Freezing one spin at a time: a lower bound for an eight-site piece of the triangular lattice in the attractive Hubbard model

The sites, with one orbital each, lie on a triangular grid:

 1   2   3   4
   5   6   7
     8

The 13 nearest-neighbour bonds are 1–2–3–4, 5–6–7, 1–5, 2–5, 2–6, 3–6, 3–7, 4–7, 5–8 and 6–8. The Hamiltonian is H = −t Σ hᵢⱼ + U Σ nᵢ↑nᵢ↓, where hᵢⱼ = Σσ (c†ᵢσ cⱼσ + h.c.) hops along a bond. Here t = −1 and U = −2, so energies are in units of |t|.

We bound E₀, the lowest energy of this finite lattice model with six electrons, from below using only 8×8 matrices.

Bounds are rounded outwards (lower ones down, upper ones up), unless marked “about”. Gaps and percentages come from the printed numbers.

The one-electron levels are −1.944, −1.774, −1.367, −0.786, −0.189, 0.651, 1.841 and 3.569, so six free electrons close a shell below a gap of 0.581. Minimizing the one-body part and the interaction separately gives about −16.17. From above, the best determinant found gives −12.8783 and a Lanczos vector of spin 0 over 3136 determinants gives E₀ ≤ −13.2149, a correlation energy of 0.3366.

Every multiplet has a state with three electrons of each spin. Write H = H↑ + H↓, where H↑ has the up spins' one-body terms and half of the interaction. The down electrons don't move in H↑ (a Falicov–Kimball model), so its minimum is found by freezing them on three sites, lowering those by 1, and filling the lowest three levels. H↓ has the same minimum. There are 56 patterns, and all were bounded in interval arithmetic in <0.01 s. These are the lowest eight and the highest two. A bond is cut if just one of its ends holds a frozen electron.

frozen on | equivalent patterns | bonds cut | moving electrons there | energy ≥
{3, 5, 6} | 1 | 9 | 1.99 | −6.8518
{2, 5, 6} | 1 | 7 | 1.93 | −6.8015
{2, 3, 5} | 1 | 8 | 1.85 | −6.7400
{3, 5, 8} | 1 | 8 | 1.76 | −6.6655
{1, 5, 6} | 1 | 7 | 1.78 | −6.6548
{3, 6, 8} | 1 | 7 | 1.82 | −6.6540
{3, 5, 7} | 1 | 9 | 1.88 | −6.6527
{5, 6, 8} | 1 | 5 | 1.69 | −6.6378
{4, 7, 8} | 1 | 5 | 1.56 | −6.1856
{1, 7, 8} | 1 | 7 | 1.30 | −6.1642

With {3, 5, 6} frozen, the filled levels are −2.688, −2.239 and −1.924, and the next is −0.889. No pattern cuts more than its nine bonds. Before rounding, the filled levels add up to the table's first energy, so E₀ ≥ 2×(−6.8518) = −13.7036. That closes 83% of the distance from −16.17 to the upper bound and leaves 145% of the correlation energy.

Nothing yet makes the frozen and the moving electrons share one density, as the two spins do at Sᶻ = 0 in any multiplet. Adding Σ wᵢ(nᵢ↑ − nᵢ↓) to H↑ and subtracting it from H↓ leaves H unchanged, and keeps the halves mirror images. A moving electron now pays wᵢ and a frozen one −wᵢ. The table gives densities per spin and site for the pattern above, each rounded on its own, and tuned values of w, with w₁ = 0.

site | frozen | moving | trial state | w
1 | 0 | 0.17 | 0.25 | 0
2 | 0 | 0.32 | 0.44 | −0.18
3 | 1 | 0.66 | 0.52 | −0.26
4 | 0 | 0.10 | 0.12 | 0.07
5 | 1 | 0.71 | 0.64 | −0.26
6 | 1 | 0.62 | 0.56 | −0.24
7 | 0 | 0.17 | 0.15 | 0.05
8 | 0 | 0.25 | 0.31 | −0.01

lowest patterns now | bonds cut | filled levels' sum ≥ | Σw over the pattern | energy ≥
{4, 5, 7} | 7 | −6.7950 | −0.14 | −6.6550
{3, 5, 6} | 9 | −7.4147 | −0.76 | −6.6547
{2, 4, 5} | 8 | −7.0246 | −0.37 | −6.6546
{3, 5, 7} | 9 | −7.1240 | −0.47 | −6.6540
{2, 5, 6} | 7 | −7.3339 | −0.68 | −6.6539
{1, 2, 8} | 6 | −6.8415 | −0.19 | −6.6515

So E₀ ≥ 2×(−6.6550) = −13.3100, and the gap shrinks by 81%, to 28% of the correlation energy. For other U and electron numbers N the same steps give:

U | N | a lowest pattern at w = 0 | bonds cut | E₀ ≥ | with tuned w | E₀ ≤ (determinant)
−4 | 6 | {3, 5, 6} | 9 | −18.023 | −17.449 | −16.459
0.5 | 6 | {1, 4, 7} | 5 | −9.840 | −9.605 | −9.556
2 | 6 | {1, 4, 7} | 5 | −9.152 | −8.473 | −7.776
4 | 6 | {1, 4, 7} | 5 | −8.613 | −7.837 | −6.305
8 | 6 | {1, 4, 7} | 5 | −8.069 | −7.371 | −5.527
16 | 6 | {1, 4, 7} | 5 | −7.654 | −7.064 | −5.409
−2 | 2 | {6} | 5 | −4.975 | −4.713 | −4.562
−2 | 4 | {2, 6} | 7 | −9.560 | −9.304 | −8.953
−2 | 8 | {2, 3, 5, 7} | 9 | −16.867 | −16.572 | −16.039
−2 | 10 | {2, 4, 5, 6, 7} | 8 | −19.168 | −19.024 | −18.514
−2 | 12 | {1, 2, 4, 6, 7, 8} | 8 | −20.412 | −20.186 | −19.921